Testing the harmonic approximation for a quadratic-plus-quartic potential in three dimensions

(a) A particle in three dimensions has H = −∇² + V with V = r⁴/4 + 2r² (ħ²/2m = 1). E₀ is its lowest energy with angular momentum ℓ = 2. Let C be the estimate of E₀ from the harmonic approximation at the minimum of V. Prove or refute the claim E₀ ≥ C.
(b) As in (a), with V = 2r⁴ + 2r².
(c) As in (a), with V = 9r⁴ + 2r².

Bounds are rounded outwards (lower ones down, upper ones up), and in the proof C is rounded towards E₀. Gaps and percentages come from the rounded numbers as printed.

(a) Writing ψ = r²Yf(r), with Y a spherical harmonic, makes f a radial function in 7 dimensions, with ∇²f = f″ + 6f′/r and weight r⁶.

V is least at r = 0, where V ≈ 2r², a 7-dimensional oscillator. So C = 7√2 < 9.900.

For real W(r), integrating ‖f′ + Wf‖² by parts gives H = A†A + U, with A = d/dr + W and U = V + div W − W², where div W = W′ + 6W/r (it is enough to treat f that vanish near r = 0). As A†A ≥ 0, E₀ ≥ inf U, and a number lies under U if the difference can be written with no negative term. With W = ar, U = r⁴/4 + (2 − a²)r² + 7a, and inf U is largest near a = 1.73. For W = 5r/3,
  div W = 35/3 and W² = 25r²/9
  U = r⁴/4 − 7r²/9 + 35/3
  U − 896/81 = r⁴/4 − 7r²/9 + 49/81 = (1/4)(r² − 14/9)² ≥ 0
so E₀ ≥ 896/81 > 11.061. That exceeds C, so the claim is true here.

Upper bound. The mean energy of any trial state is at least E₀. The state f = e^(−ar²/2) has ⟨rⁿ⁺²⟩/⟨rⁿ⟩ = (n + 7)/(2a), and kinetic energy 7a/2. So ⟨H⟩ = 7a/2 + 63/(16a²) + 7/a, which has a minimum near a = 1.80, and a = 9/5 gives E₀ ≤ 63/10 + 175/144 + 35/9 = 2737/240 < 11.405.

So 11.061 ≤ E₀ ≤ 11.405, a gap of 3.0% of the height above the bottom of the well. Numerically (uncertified) E₀ ≈ 11.3928. On the same scale the lower bound misses it by 2.9%, and the upper by 0.11%. C ≈ 9.8995 lies below the numerical E₀ by 13% of that scale.

(b) V is least at r = 0, where V ≈ 2r², a 7-dimensional oscillator. So C = 7√2 < 9.900.

With W = ar, U = 2r⁴ + (2 − a²)r² + 7a, and inf U is largest near a = 2.69. For W = 5r/2,
  div W = 35/2 and W² = 25r²/4
  U = 2r⁴ − 17r²/4 + 35/2
  U − 76/5 = 2r⁴ − 17r²/4 + 23/10 = 2(r² − 17/16)² + 27/640 ≥ 0
so E₀ ≥ 76/5 = 15.2. That exceeds C, so the claim is true here.

Upper bound. The state f = e^(−ar²/2) has ⟨rⁿ⁺²⟩/⟨rⁿ⟩ = (n + 7)/(2a), and kinetic energy 7a/2. So ⟨H⟩ = 7a/2 + 63/(2a²) + 7/a, which has a minimum near a = 2.87, and a = 3 gives E₀ ≤ 21/2 + 7/2 + 7/3 = 49/3 < 16.334.

A more flexible state does better. Take f = (1 + 2r²/3)φ with φ = e^(−7r²/4), so that f′/φ = −7r³/3 − 13r/6. Averaging over the normalized φ², ⟨rⁿ⁺²⟩/⟨rⁿ⟩ = (n + 7)/7, so ⟨r²⟩ = 1, ⟨r⁴⟩ = 9/7, ⟨r⁶⟩ = 99/49 and ⟨r⁸⟩ = 1287/343. Then
  norm = ⟨4r⁴/9 + 4r²/3 + 1⟩ = 4/7 + 4/3 + 1 = 61/21
  kinetic = ⟨49r⁶/9 + 91r⁴/9 + 169r²/36⟩ = 11 + 13 + 169/36 = 1033/36
  potential = ⟨8r⁸/9 + 32r⁶/9 + 14r⁴/3 + 2r²⟩ = 1144/343 + 352/49 + 6 + 2 = 6352/343
and E₀ ≤ (1033/36 + 6352/343)/(61/21) < 16.254.

So 15.200 ≤ E₀ ≤ 16.254, a gap of 6.5% of the height above the bottom of the well. Numerically (uncertified) E₀ ≈ 16.2434. On the same scale the lower bound misses it by 6.4%, and the upper bounds 16.334 and 16.254 by 0.56% and 0.065%. C ≈ 9.8995 lies below the numerical E₀ by 39% of that scale.

(c) V is least at r = 0, where V ≈ 2r², a 7-dimensional oscillator. So C = 7√2 < 9.900.

With W = ar, U = 9r⁴ + (2 − a²)r² + 7a, and inf U is largest near a = 4.15. For W = 4r,
  div W = 28 and W² = 16r²
  U = 9r⁴ − 14r² + 28
  U − 203/9 = 9r⁴ − 14r² + 49/9 = 9(r² − 7/9)² ≥ 0
so E₀ ≥ 203/9 > 22.555. That exceeds C, so the claim is true here.

Upper bound. The state f = e^(−ar²/2) has ⟨rⁿ⁺²⟩/⟨rⁿ⟩ = (n + 7)/(2a), and kinetic energy 7a/2. So ⟨H⟩ = 7a/2 + 567/(4a²) + 7/a, which has a minimum near a = 4.48, and a = 9/2 gives E₀ ≤ 63/4 + 7 + 14/9 = 875/36 < 24.306.

A more flexible state does better. Take f = (1 + 2r²)φ with φ = e^(−3r²), so that f′/φ = −12r³ − 2r. Averaging over the normalized φ², ⟨rⁿ⁺²⟩/⟨rⁿ⟩ = (n + 7)/12, so ⟨r²⟩ = 7/12, ⟨r⁴⟩ = 7/16, ⟨r⁶⟩ = 77/192 and ⟨r⁸⟩ = 1001/2304. Then
  norm = ⟨4r⁴ + 4r² + 1⟩ = 7/4 + 7/3 + 1 = 61/12
  kinetic = ⟨144r⁶ + 48r⁴ + 4r²⟩ = 231/4 + 21 + 7/3 = 973/12
  potential = ⟨36r⁸ + 44r⁶ + 17r⁴ + 2r²⟩ = 1001/64 + 847/48 + 119/16 + 7/6 = 2681/64
and E₀ ≤ (973/12 + 2681/64)/(61/12) = 23611/976 < 24.192.

So 22.555 ≤ E₀ ≤ 24.192, a gap of 6.8% of the height above the bottom of the well. Numerically (uncertified) E₀ ≈ 24.1664. On the same scale the lower bound misses it by 6.7%, and the upper bounds 24.306 and 24.192 by 0.58% and 0.11%. C ≈ 9.8995 lies below the numerical E₀ by 59% of that scale.